Casimir inequalities for the spin-(1, ½) Heisenberg ladder with second-neighbour leg bonds

Each cell n ∈ ℤ has spins aₙ and bₙ of lengths 1 and ½ (ħ = 1), and

H = Σₙ [4 (aₙ·aₙ₊₁ + bₙ·bₙ₊₁) + 6 aₙ·bₙ + aₙ·aₙ₊₂ + bₙ·bₙ₊₂].

Bound the ground-state energy per cell, e, in exact rationals by adding angular momenta.

Bounds and percentage ranges are rounded outwards (lower ends down, upper ends up), but a fraction's decimal after ≈ is rounded to the nearest. The gap and percentages come from the printed bounds.

Averaged over n, let x = ⟨aₙ·aₙ₊₁⟩, y = ⟨bₙ·bₙ₊₁⟩, z = ⟨aₙ·bₙ⟩, u = ⟨aₙ·aₙ₊₂⟩ and v = ⟨bₙ·bₙ₊₂⟩, so that e = 4x + 4y + 6z + u + v. A block here is two groups of spins, with one coupling inside each and one between them. The pairs in a group of total length A add up to [A(A + 1) − Σs(s + 1)]/2, and groups of lengths A ≥ B have a scalar product in [−B(A + 1), AB]. A block's lowest level, averaged over its images under the lattice's symmetries, is a linear inequality on the means, and a linear program combines these.

Single bonds give x ≥ −2, y ≥ −3/4, z ≥ −1, u ≥ −2 and v ≥ −3/4, so e ≥ −8 − 3 − 6 − 2 − 3/4 = −79/4 = −19.75.

Blocks of three spins:
- With a₁ + a₃ of length 0, 1 or 2, 2 a₂·(a₁ + a₃) + a₁·a₃ is at least 0 − 2 = −2, −4 − 1 = −5 or −6 + 1 = −5, so 4x + u ≥ −5 (the last optimum had −10).
- b₂·(b₁ + a₂) ≥ −½×(3/2 + 1), so y + z ≥ −5/4 (was −7/4).
- (b₁ + b₂ + b₃)² ≥ 3/4 (spin ½ or more) puts its three pairs' sum at or above (3/4 − 3×3/4)/2, so 2y + v ≥ −3/4 (was −9/4).
Then e = (4x + u) + 2(y + z) + (2y + v) + 4z ≥ −5 − 5/2 − 3/4 − 4 = −49/4 = −12.25. An optimal point is x = −1, y = −1/4, z = −1, u = −1, v = −1/4.

Blocks of four spins:
- a₂·(a₁ + b₂ + a₃) ≥ −1×(5/2 + 1), so 2x + z ≥ −7/2.
- With a₂ + a₃ of length 0, 1 or 2, (a₁ + a₄)·(a₂ + a₃) + 3 a₂·a₃ is at least 0 − 6 = −6, −3 − 3 = −6 or −6 + 3 = −3, so 5x + 2u ≥ −6 (was −7).
Then e = (3/4)(2x + z) + (1/2)(5x + 2u) + 2(y + z) + (2y + v) + (13/4)z ≥ −21/8 − 3 − 5/2 − 3/4 − 13/4 = −97/8 = −12.125. An optimal point is x = −5/4, y = −1/4, z = −1, u = 1/8, v = −1/4. Such blocks of five or six gain nothing in x, y, z, u and v alone.

Bring in the uncoupled p = ⟨aₙ·bₙ₊₁ + bₙ·aₙ₊₁⟩/2, which must cancel in the end:
- With a₁ + b₂ + a₃ of length ½, 3/2 or 5/2, 5 a₂·(a₁ + b₂ + a₃) + 2 (a₁·b₂ + a₁·a₃ + b₂·a₃) is at least −5 − 4 = −9, −25/2 − 1 = −27/2 or −35/2 + 4 = −27/2, so 10x + 5z + 2u + 4p ≥ −27/2.
- With b₁ + a₂ + b₃ of length 0, 1 or 2, 4 b₂·(b₁ + a₂ + b₃) + b₁·a₂ + b₁·b₃ + a₂·b₃ is at least 0 − 7/4 = −7/4, −4 − 3/4 = −19/4 or −6 + 5/4 = −19/4, so 8y + 4z + v + 2p ≥ −19/4.
- With a₁ + a₃ of length 0, 1 or 2, −4 b₂·(a₁ + a₃) + a₁·a₃ is at least 0 − 2 = −2, −2 − 1 = −3 or −4 + 1 = −3, so u − 8p ≥ −3.
- With b₁ + b₃ of length 0 or 1, −a₂·(b₁ + b₃) + b₁·b₃ is at least 0 − 3/4 = −3/4 or −1 + 1/4 = −3/4, so v − 2p ≥ −3/4.
Then e = (2/5)(10x + 5z + 2u + 4p) + (1/2)(8y + 4z + v + 2p) + 2z + (1/5)(u − 8p) + (1/2)(v − 2p) ≥ −27/5 − 19/8 − 2 − 3/5 − 3/8 = −43/4 = −10.75. An optimal point is x = −17/20, y = −3/20, z = −1, u = −3/5, v = −3/20, p = 3/10.

All two-group blocks of up to six among nine consecutive spins (ordered a₁, b₁, a₂, …), with 13 unknowns, stay at −43/4. The uncoupled p was picked with hindsight, by trying subsets of the means in this program's certificate.

From above, take products of blocks in which two groups at full length are coupled to their least total spin. The projection theorem gives the moments, and a bond between blocks has their product. Periods of 1, 2, 3 and 4 cells were searched.
- Single spins, repeated every two cells: point a₁, b₂ up and b₁, a₂ down. Then x = −1, y = −1/4, z = −1/2, u = 1 and v = 1/4, so e ≤ −27/4 = −6.75.
- Pairs, repeated every two cells: couple a₁ with b₁ to total spin ½, pointing up, so that ⟨a₁·b₁⟩ = −1, ⟨aᶻ₁⟩ = 2/3 and ⟨bᶻ₁⟩ = −1/6; likewise a₂ with b₂, pointing down. Then x = −4/9, y = −1/36, z = −1, u = 4/9 and v = 1/36, so e ≤ −89/12 ≈ −7.4167.
- Up to four spins, repeated every two cells: couple a₁ + b₂ (spin 3/2) with b₁ + a₂ (spin 3/2) to a singlet, so that, for example, ⟨a₁·a₂⟩ = −5/3, ⟨b₁·b₂⟩ = −5/12 and ⟨a₁·b₁⟩ = −5/6. Then x = (−5/3 + 0)/2 = −5/6, y = (−5/12 + 0)/2 = −5/24, z = −5/6, u = 0 and v = 0, so e ≤ −55/6 ≈ −9.1667.

Numerically, weighted clusters of 10 spins certify e ≥ −10.189 (3 s for the best cluster tried), and a matrix-product state of bond dimension 32 certifies e ≤ −10.086 (2 s). The gap between the rational bounds −43/4 and −55/6 is 1.583, about 16% of |e| ≈ 10.086. By the numerical bounds, the rational lower bound's own error is 35 to 42% of that gap.

The matrix-product state has x = −1.1289, y = −0.2578, z = −0.8595, u = 0.5163, v = 0.1008 and p = 0.4009 (uncertified). Its excess over −43/4 is the sum of each inequality's slack times its multiplier:

inequality | slack | multiplier | product
10x + 5z + 2u + 4p ≥ −27/2 | 0.5497 | 2/5 | 0.2199
8y + 4z + v + 2p ≥ −19/4 | 0.1522 | 1/2 | 0.0761
z ≥ −1 | 0.1405 | 2 | 0.2810
u − 8p ≥ −3 | 0.3091 | 1/5 | 0.0618
v − 2p ≥ −3/4 | 0.0490 | 1/2 | 0.0245

These products, from the rounded means, add up to 0.6633.

With coupling J on the u and v bonds, e = 4x + 4y + 6z + Ju + Jv. Keep to coupled pairs. Other blocks then matter too, and give 7x + 4u ≥ −9, z + v ≥ −5/4, z + 2u ≥ −7/2, z + 2v ≥ −3/2, v ≥ −1/2 and u ≥ −3/2.

J | optimal x, y, z, u, v | e ≥
0 to 8/5 | −5/4, −1/4, −1, 1/8, −1/4 | −12 − (1/8)J
8/5 to 16/7 | −1, −1/4, −1, −1/2, −1/4 | −11 − (3/4)J
16/7 to 57/7 | −4/7, −1/4, −1, −5/4, −1/4 | −65/7 − (3/2)J
57/7 to 24 | −3/7, −1/8, −1/2, −3/2, −1/2 | −73/14 − 2J